Ground state of a quantum graph with one independent loop and three Dirichlet ends

The wires are AB, AD, BC, BE, CF, GO of length 1; AG, EG, CO, EO of length 2. On each, the Hamiltonian is −d²/dx². At an end marked O, ψ = 0. At the vertices A to G, ψ is continuous and its outgoing slopes add up to zero. Bound the lowest level λ₁.

Bounds are rounded outwards (lower ones down, upper ones up), and the tabulated energies are rounded up. Gaps come from the printed bounds.

The total length is 14, and cutting AD or CF would isolate a part from O, so rearrangement onto an interval with one free end gives λ₁ ≥ π²/784 ≥ 0.0125.

The torsion function w solves −w″ = 1. Its vertex values, named after the vertices, obey Σ(own − neighbour's)/ℓ = Σℓ/2, summed over a vertex's wires, of lengths ℓ:

5A − 2B − 2D − G = 4
−2A + 6B − 2C − 2E = 3
−2B + 5C − 2F = 4
−2A + 2D = 1
−2B + 4E − G = 5
−2C + 2F = 1
−A − E + 4G = 5

So (A, B, C, D, E, F, G) = (2008, 1829, 1616, 2127, 1506, 1735, 1176)/238.

wire | ℓ | w, with x from the first end | maximum | ∫w | ∫w²
AB | 1 | 1004/119 − 30x/119 − x²/2 | 8.437 at A | 8.144 | 66.38
AD | 1 | 1004/119 + x − x²/2 | 8.937 at D | 8.770 | 76.94
AG | 2 | 1004/119 − 89x/119 − x²/2 | 8.437 at A | 14.045 | 100.71
BC | 1 | 1829/238 − 47x/119 − x²/2 | 7.685 at B | 7.321 | 53.66
BE | 1 | 1829/238 − 6x/7 − x²/2 | 7.685 at B | 7.090 | 50.42
CF | 1 | 808/119 + x − x²/2 | 7.290 at F | 7.123 | 50.76
EG | 2 | 753/119 + 73x/238 − x²/2 | 6.375 at x = 73/238 | 11.936 | 71.59
CO | 2 | 808/119 − 285x/119 − x²/2 | 6.790 at C | 7.457 | 35.53
EO | 2 | 753/119 − 515x/238 − x²/2 | 6.328 at E | 6.994 | 31.18
GO | 1 | 84/17 − 151x/34 − x²/2 | 84/17 at G | 2.554 | 8.56

For a positive function, the least value of −w″/w is a lower bound (Barta), so λ₁ ≥ 1/max w ≥ 0.1118. As a trial state, w gives λ₁ ≤ ∫w/∫w² ≈ 81.43/545.7, at most 0.1493.

A bound on λ₂ comes from the trace of the Green function. Between vertices it is the inverse R of the conductance matrix, and 119R has the lower triangle

A: 162
B: 96 123
C: 64 82 134
D: 162 96 64 281
E: 62 72 48 62 106
F: 64 82 134 64 48 253
G: 56 42 28 56 42 28 84

Setting ψ = 0 at all vertices lowers no level, and reduces Σ1/λₙ by T = Σℓ(Rᵤᵤ + Rᵤᵥ + Rᵥᵥ)/3 = (381 + 605 + 604 + 339 + 301 + 521 + 464 + 268 + 212 + 84)/357 = 3779/357. It leaves the lowest levels π²/4 and π²/4. So 1/λ₁ ≤ T + 4/π², or λ₁ ≥ 0.09098, and 1/λ₂ ≤ T + 8/π² − 1/0.1493, or λ₂ ≥ 0.212.

The energy of w is 81.43/545.7 ≈ 0.1492, and its variance is 14/545.7 − 0.1492² ≈ 0.00339. Temple's bound is 0.1492 − 0.00339/(0.212 − 0.1492), so λ₁ ≥ 0.0952, no better than Barta's 0.1118. Each further step solves −v″ = w and replaces w by v. The table gives its energy and variance, and Temple's bound both with λ₂ ≥ 0.212 and with λ₂ ≥ 0.541, which an exact count of levels proves.

step | upper | variance | lower, with 0.212 | with 0.541 | smaller gap/upper | time so far
1 | 0.14922 | 0.00339 | 0.0952 | 0.1405 | 5.8% | <1 ms
2 | 0.147623 | 2.853×10⁻⁵ | 0.147179 | 0.147550 | 0.049% | 2 ms
3 | 0.147582285 | 9.72×10⁻⁷ | 0.1475671 | 0.1475798 | 0.0017% | 3 ms
4 | 0.14758068 | 4.1×10⁻⁸ | 0.14758004 | 0.14758057 | 7.5×10⁻⁵% | 5 ms